An electron in a hard sphere with a cubic field

In atomic units and without spin, H = ½p² − 20(x⁴ + y⁴ + z⁴ − 3x²y² − 3y²z² − 3z²x²) in the continuum ball r < 1, with ψ = 0 at its wall. Enclose E, the lowest level with L_z ≡ 0 mod 4, even parity in y and even parity in z. Levels are counted within that sector.

Bounds are rounded outwards (lower ones and floors down, upper ones up). Gaps come from the printed numbers.

Split off U = −20(x⁴ + y⁴ + z⁴ − 3x²y² − 3y²z² − 3z²x²), which is at least −20 in the ball. The rest separates, and local energies bound its first levels:
level | orbital (m) | at least | with U = −20
1 | 1s | 4.93 | −15.07
2 | 3d (0) | 16.60 | −3.40
3 | 2s | 19.73 | −0.27
4 | 5g (0) | 33.47 | 13.47
5 | 5g (4) | 33.47 | 13.47
6 | 4d (0) | 41.35 | 21.35

Try f = (1 − r)Y(0, 0), where Y(ℓ, m) are normalized spherical harmonics with Condon–Shortley signs, taken real and going as cos mφ.
  (x⁴ + y⁴ + z⁴ − 3x²y² − 3y²z² − 3z²x²)Y(0, 0) = r⁴[(√35/21)Y(4, 4) + (1/3)Y(4, 0)], and ⟨r⁴⟩ = 5/42.
With ⟨½p²⟩ = 5, E ≤ 5, and the variance is 7.664. Temple's bound E ≥ ⟨H⟩ − variance/(ρ − ⟨H⟩) needs a floor ρ under level 2 but above ⟨H⟩, and −3.40 is too low.

To raise it, replace U by sU − 20(1 − s), so that every level rises with s. A floor ρ for one level then stays valid at larger s. There, each negative root of (H − ρ)v = μ(H − ρ)²v in a basis gives a floor ρ + 1/μ for one of the levels below (Lehmann). With 100 polynomials, and each s chosen beforehand from their Ritz values:
s | floor used | new floors, from level 1 | seconds, given the matrices
0.35 | 21.35 for level 6 | −8.08, 3.12, 6.69, 19.92, 20.37 | 0.006
1 | 19.92 for level 4 | 4.84, 15.06, 19.38 | 0.007
With ρ = 15.06 as the floor for level 2, the single function f gives about 5.000 − 7.664/10.06, so E ≥ 4.23. Four orthogonal functions, each normalized, do better:
function | row of H | row of H² | coefficient
(1 − r)Y(0, 0) | 5.000, −1.054, −1.247, 0 | 32.664, −47.076, −55.701, −25.036 | 100
r⁴(1 − r)Y(4, 4) | −1.054, 37.941, −0.895, −0.402 | −47.076, 2305.456, −76.105, −85.811 | 2
r⁴(1 − r)Y(4, 0) | −1.247, −0.895, 37.639, 16.917 | −55.701, −76.105, 2279.728, 4249.022 | 5
r⁴(1 − r)(r − 11/14)Y(4, 0) | 0, −0.402, 16.917, 88.384 | −25.036, −85.811, 4249.022, 16138.605 | −1
That mixture has ⟨H⟩ ≈ 49327.061/10030 ≈ 4.918, ⟨H²⟩ ≈ 295800.353/10030 ≈ 29.492 and variance 5.31, so 4.39 ≤ E ≤ 4.92.

Lehmann's lower bound is Temple's for the best mixture. Here it and Ritz's upper bound use polynomials in r, x, y and z that vanish at the wall, and Δ ≈ 10.2 is the distance to level 2.
degree | functions | Lehmann from 15.06 | Ritz | gap/Δ | seconds, given the matrices
1 | 1 | 4.23 | 5.01 | 0.076 | 0.004
2 | 2 | 4.24 | 5.01 | 0.075 | 0.003
3 | 4 | 4.70 | 4.94 | 0.024 | 0.004
4 | 6 | 4.71 | 4.94 | 0.023 | 0.005
5 | 10 | 4.768 | 4.860 | 0.0090 | 0.004
7 | 20 | 4.8455 | 4.8481 | 2.5e-4 | 0.005
9 | 35 | 4.84687 | 4.84785 | 9.6e-5 | 0.007
11 | 56 | 4.8477798 | 4.8477891 | 9.1e-7 | 0.006
The first floor, −3.40, is below E itself.

The best function has ⟨x⁴ + y⁴ + z⁴ − 3x²y² − 3y²z² − 3z²x²⟩ ≈ 0.00914 (f has 0), and its largest weights are 0.99677 on Y(0, 0), 0.00188 on Y(4, 0), 0.00134 on Y(4, 4), 5.4e-6 on Y(6, 4) and 1.6e-6 on Y(8, 0) (uncertified).

Scaling the applied field:
factor | steps in s | level 2's floor before | after | lower | upper
0.1 | 1 | 14.60 | 16.47 | 4.9339 | 4.9340
0.3 | 1 | 10.60 | 16.20 | 4.9274 | 4.9275
0.7 | 2 | 2.60 | 15.58 | 4.8933 | 4.8934
1 | 2 | −3.40 | 15.06 | 4.8477 | 4.8478
1.3 | 4 | −9.40 | 14.48 | 4.7829 | 4.7830